Temple and Schur bounds for V₄ as a centred triangle

All 4 sites are V⁴⁺ (s = 1/2). H = Σ J Sᵢ·Sⱼ over 6 bonds (model values, cm⁻¹):
J = 40 on 1–2, 1–3
J = 35 on 1–4
J = 20 on 2–4, 3–4
J = 15 on 2–3
Bound E(S), the lowest energy of total spin S, and find the ground state's spin.

Bounds are rounded outwards (lower ones down, upper ones up), and the squared elements w and the terms of Schur's sum are rounded up. Errors and differences come from the printed numbers.

With S(…) summing spins, H is H₀ = 15 S₂·S₃ + 20 S(2,3)·S₄ + 40 S₁·S(2,3,4) plus V = −5 S₁·S₄. If S(2,3) and S(2,3,4) have spins a and b, H₀ has Kambe's levels ε = −2.5 a(a+1) − 10 b(b+1) + 20 S(S+1) − 33.75. Also −5 S₁·S₄ ≥ −5×(1/2)×(1/2) = −1.25.

By Weyl, a sector's nth level is at least its nth ε − 1.25; ρ is this bound for n = 2. Its first Kambe state has ⟨H⟩ = η ≥ E, where each bond of V adds J × projection factors × the dot product of the groups it joins. V's squared elements w to other states follow from 6j symbols, and only nonzero ones are listed. Temple gives E ≥ η − Σw/(ρ − η) if η < ρ. The Schur complement gives E ≥ L if L < ρ and Σ w/(ε − 1.25 − L) ≤ η − L.

S = 1, 3 multiplets: (a, b) = (1, 3/2) at ε = −36.25, (1, 1/2) at −6.25, (0, 1/2) at −1.25.
  η = −36.25 − 5×(1/3)×(−5/4) = −205/6, between −34.16667 and −34.16666, and ρ = −7.5.
  To (1, 1/2) at −6.25: w = 5²×2/9 < 5.5556
  Temple: E ≥ −34.16667 − 5.5556/26.66666 ≥ −34.376.
  Schur: L = −34.374 works, as 5.5556/26.874 ≤ 0.20673 ≤ 0.20733.

S = 0, 2 multiplets: (a, b) = (1, 1/2) at ε = −46.25, (0, 1/2) at −41.25.
  η = −46.25 − 5×(−1/3)×(−3/4) = −47.5, and ρ = −42.5.
  Every w vanishes, so E = η.

Diagonalization certifies −34.361407 ≤ E(1) ≤ −34.361406. Errors from that upper end, relative to η − E ≈ −34.16666 + 34.361406 = 0.194746, with Schur and Ritz keeping the lowest Kambe states exactly:
  Weyl: ≥ −37.5 (1612%)
  Temple: ≥ −34.376 (7.5%)
  1 state: ≥ −34.374 (6.5%), ≤ −34.16666 (100%)
  2 states: ≥ −34.361407 (<0.01%), ≤ −34.361406 (<0.01%)
Second-order perturbation theory, −34.16666 − 5.5556/30 ≈ −34.3518, is too high by 4.9% of η − E.

For other spins Weyl gives E(2) ≥ 42.5 from (1, 3/2). So S = 0 is lowest, by between −34.361407 + 47.5 = 13.138593 and −34.361406 + 47.5 = 13.138594 cm⁻¹.